A spin-7 Bose gas with collision energies 2, 8, 0, 4, 1, 0, 2, 7: bounds for all particle numbers

N bosons of spin f = 7 share one spatial mode, so each has 15 states. With n_F the number of pairs of total spin F = 0, 2, 4, 6, 8, 10, 12, 14,
H = 2 n₀ + 8 n₂ + 4 n₆ + n₈ + 2 n₁₂ + 7 n₁₄.
Bound the ground-state energy E_N for every N, and the energy per pair e = lim 2E_N/N².

Bounds are rounded outwards (lower ones down, upper ones up), and the certificate's constant and x_F terms down. Gaps and percentages come from the printed numbers, and pair fractions are rounded to sum to 1.

The energy per pair is linear in the fractions x_F of pairs with each F, and any condensate bounds it from above. In one Zeeman state the x_F are squared Clebsch–Gordan coefficients, and the energies are about 7 for |7⟩, 4.593 for |6⟩, 3.334 for |5⟩, 3.126 for |4⟩, 3.614 for |3⟩, 3.048 for |2⟩, 3.896 for |1⟩ and 3.646 for |0⟩. The lowest has x = (0, 0, 7938/46189, 420/3553, 660/5681, 4752/37145, 3575/22287, 2002/6555). Among all superpositions of two Zeeman states, the following have the two lowest interior minima. The state √p |5⟩ + √(1 − p) |−5⟩ has at most 3.3336 p² + 3.3336 (1 − p)² + 1.6808 p(1 − p), which is at most 2.087 at p = 1/2. The state √p |5⟩ + √(1 − p) |−2⟩ has at most 3.3336 p² + 3.0478 (1 − p)² + 2.0381 p(1 − p), which is at most 2.101 at p = 0.467. Varying all 15 amplitudes gives e ≤ 1.932, with x ≈ (0.06667, 0.00014, 0.11461, 0.00604, 0.15061, 0.32290, 0.15012, 0.18891).

For k = 1, …, 14, the rank-k multipole's square, N + 2 Σ R_k(F) n_F with the 6j symbol R_k(F) = 15{7 7 F; 7 7 k}, isn't negative. So G_k = Σ R_k(F) x_F ≥ −1/(N − 1), which tends to 0. Minimizing over the x_F under such conditions bounds e from below. Start from e ≥ 0 at x₄ = 1, and each time impose the violated one that gains most. Only the closest runners-up are named, and bounds come from the unrounded minima.
1. G₆ = (369512 x₀ + 29051 x₂ − 159158 x₄ + 70665 x₆ + 62700 x₈ − 123101 x₁₀ + 147862 x₁₂ + 20449 x₁₄)/369512 is −0.431 there. Imposing G₆ ≥ 0 gives e ≥ 0.499, at x₀ ≈ 0.250 and x₁₀ ≈ 0.750. In its place, G₁ (which was −0.82) would give 0.086, G₃ (which was −0.14) would give no gain and G₄ (which was −0.20) would give no gain.
2. G₁ = (−56 x₀ − 53 x₂ − 46 x₄ − 35 x₆ − 20 x₈ − x₁₀ + 22 x₁₂ + 49 x₁₄)/56 is −0.263 there. Imposing G₁ ≥ 0 gives e ≥ 0.748, at x₀ ≈ 0.098, x₁₀ ≈ 0.625 and x₁₂ ≈ 0.277. In its place, G₅ (which was −0.21) would give 0.627, G₇ (which was −0.39) would give 0.626 and G₁₃ (which was −0.25) would give 0.589.
3. G₂ = (12376 x₀ + 10423 x₂ + 6286 x₄ + 973 x₆ − 3932 x₈ − 6269 x₁₀ − 3302 x₁₂ + 8281 x₁₄)/12376 is −0.29 there. Imposing G₂ ≥ 0 gives e ≥ 1.407, at x₄ ≈ 0.329, x₁₂ ≈ 0.658 and x₁₄ ≈ 0.013. In its place, G₃ (which was −0.22) would give 0.830.
4. G₃ = (−18564 x₀ − 12867 x₂ − 2549 x₄ + 6405 x₆ + 7890 x₈ + 81 x₁₀ − 8567 x₁₂ + 8281 x₁₄)/18564 is −0.343 there. Imposing G₃ ≥ 0 gives e ≥ 1.853, at x₄ ≈ 0.214, x₈ ≈ 0.189, x₁₀ ≈ 0.168, x₁₂ ≈ 0.268 and x₁₄ ≈ 0.161. In its place, G₁₁ (which was −0.071) would give 1.672.
5. G₉ ≈ −x₀ + 0.4508 x₂ − 0.2781 x₄ + 0.2069 x₆ − 0.2348 x₈ + 0.3669 x₁₀ + 0.0921 x₁₂ + 0.0015 x₁₄ is −0.0173 there. Imposing G₉ ≥ 0 gives e ≥ 1.902, at x₀ ≈ 0.067, x₄ ≈ 0.118, x₈ ≈ 0.150, x₁₀ ≈ 0.330, x₁₂ ≈ 0.145 and x₁₄ ≈ 0.190.
All 14 now hold. As Σ x_F = 1,
2 x₀ + 8 x₂ + 4 x₆ + x₈ + 2 x₁₂ + 7 x₁₄ ≥ 1.902 + 3.159 G₆ + 1.601 G₁ + 3.713 G₂ + 2.315 G₃ + 2.858 G₉ + 4.554 x₂ + 0.8126 x₆,
so for every N, 1.902 N(N − 1) − 13.646 N ≤ 2E_N ≤ 1.932 N(N − 1). This certificate is rounded.

Unrounded, the best condensate has, for k ≤ 8, G₁ ≈ 0, G₂ ≈ 0.00041, G₃ ≈ 0, G₄ ≈ 0.19, G₅ ≈ 0, G₆ ≈ 0.0070, G₇ ≈ 0, G₈ ≈ 0.13. With its energy rounded up to 1.932, the excess of 0.03 over 1.902 comes from the certificate's terms (multiplier times value in the unrounded state), led by 3.159·0.00697 for G₆ (73%), 0.8126·0.00604 for x₆ (16%), 3.713·0.000411 for G₂ (5%) and 4.554·0.000137 for x₂ (2%). The other 4% is rounding.

Any q of the bosons have at least the q-particle ground energy, so that energy per pair also bounds e. It can be taken for the plain H, or after subtracting the best multiples of the G_k.
q | levels | e ≥, plain | e ≥, with G_k | gap | time
2 | 8 | 0.000 | 1.902 | 2.7% | 2 ms
3 | 32 | 0.524 | 1.902 | 2.7% | 0.3 s
4 | 126 | 0.841 | 1.902 | 2.7% | 0.7 s
Gaps are shares of 91/30 − 1.932, the gain over the mean pair energy. So 1.902 ≤ e ≤ 1.932. With the energy capped at that upper bound, the linear program proves that the optimal condensate has a spin per boson, √(56 G₁), of at most 1.02.

At finite N, the bounds on E_N are:
N | ≥ (same certificate) | ≥ (linear program at this N) | ≤ (diagonalization) | ≤ (condensate)
4 | −15.9 | 0.1 | 5.1 | 11.6
5 | −15.1 | 1.4 | 9.7 | 19.4
6 | −12.5 | 4.4 | 17.9 | 29.0
8 | −1.4 | 17.0 | 37.9 | 54.1